The scattering parameter of the Gaussian shell of radius 1 in two dimensions, |m| = 1, bounded by its Born series

In the continuum in two dimensions, H = −∇² + g v(r) (ħ = 1, mass ½), with v(r) = e^(−(r − 1)²). At zero energy and |m| = 1 the radial function R approaches r − a/r. How tightly do N Born terms confine a at g = −0.99 and g = 40, and what changes with |m| = 2?

Bounds are rounded outwards (lower ones down, upper ones up), as is the limit on the eigenvalues x, but coefficients in formulas go to the nearest. Percentages, except shares of μ, come from the printed numbers.

In the Born series a = m₀g − m₁g² + m₂g³ − …, each order inserts v and the zero-energy Green function min(r, s)/(2 max(r, s)) once more. Piecewise Taylor polynomials enclose these nested integrals in 0.4 s:

m₀ = ∫ r³ v dr/2 ≈ 2.225254
m₁ ≈ 1.197438, m₂ ≈ 0.7064466, m₃ ≈ 0.4227067, m₄ ≈ 0.2535989, m₅ ≈ 0.1522247, m₆ ≈ 0.09138393

These are moments of a positive measure μ on the eigenvalues x of the Birman–Schwinger kernel K = √v (−∇²)⁻¹ √v, and a = ∫ g dμ/(1 + gx). Here Tr K ≈ 0.90850 and Tr K² ≈ 0.38046, which exceeds each x², so 0 < x < 1/1.62. For g > −1.62, Jensen's inequality for dμ shows that 2.22525g/(1 + 0.538113g) is below a for repulsion and above it for attraction. For x dμ it gives a ≤ 2.22525g − 1.19744g²/(1 + 0.589965g). For (1 − 1.62x)dμ, whose mean is (m₁ − 1.62m₂)/(m₀ − 1.62m₁) ≈ 0.185682, it gives a ≥ 0.408189g/(1 + 0.185682g) + 1.81706g/(1 + 50g/81). With m₀m₂ − m₁² ≈ 0.13817, m₀m₃ − m₁m₂ ≈ 0.094704 and m₁m₃ − m₂² ≈ 0.0070981, the two-point Gauss rule sharpens the first formula to (2.22525g + 0.327831g²)/(1 + 0.685436g + 0.0513742g²). Decimals are shown rounded, while these formulas, the Born sums and the bounds use unrounded ones. The tables use such rules for N moments, fixing nodes at the ends of the range as needed (Radau, Lobatto), and gaps are relative to a as found by direct integration.

At g = −0.99 the sector has no bound state, since 0.99 < 1.62:
N | Born sum | lower | upper | gap
1 | −2.203 | −5.67 | −2.20 | 69%
2 | −3.377 | −5.23 | −4.71 | 10%
3 | −4.062 | −5.121 | −5.024 | 1.9%
4 | −4.468 | −5.084 | −5.0614 | 0.45%
5 | −4.709 | −5.0641 | −5.062532 | 0.031%
6 | −4.853 | −5.062640 | −5.06257616 | 0.0013%
Direct integration (uncertified) gives −5.06257688, so the four-term sum misses by 12% and the Gauss rule by 0.023%.

At g = 40 the series diverges, its radius being below m₀/m₁ ≈ 1.858:
N | Born sum | lower | upper | gap
1 | 89.01 | 3.46 | 89.1 | 1400%
2 | −1827 | 3.95 | 14.44 | 172%
3 | 43390 | 4.76 | 11.13 | 104%
4 | −1039000 | 5.54 | 9.74 | 69%
5 | 2.493×10⁷ | 5.60 | 6.60 | 16%
6 | −5.986×10⁸ | 6.014 | 6.55 | 8.8%
7 | 1.437×10¹⁰ | 6.020 | 6.139 | 2.0%
Direct integration (uncertified) gives 6.098, so the upper bound has 87% of the slack at N = 4.

With |m| = 2, R approaches r² − a/r²:
m₀ = ∫ r⁵ v dr/4 ≈ 4.325449
m₁ ≈ 0.6852011, m₂ ≈ 0.1415966, m₃ ≈ 0.03107219
Now Tr K ≈ 0.45425 and Tr K² ≈ 0.059162, so 0 < x < 1/4.1. For g > −4.1, 2.11458g/(1 + 0.0690280g) + 2.21087g/(1 + 10g/41) ≤ a ≤ 4.32545g − 0.685201g²/(1 + 0.206650g). At g = −0.99 that is −5.1325 ≤ a ≤ −5.1264, around the integrated −5.129482, a gap of 0.12% instead of 1.9%. The Gauss rule (4.32545g + 0.445687g²)/(1 + 0.261450g + 0.00868098g²) gives a ≤ −5.129406. Numerically, the largest x is 1/4.443 instead of 1/1.666, and its share of μ 62% instead of 88%.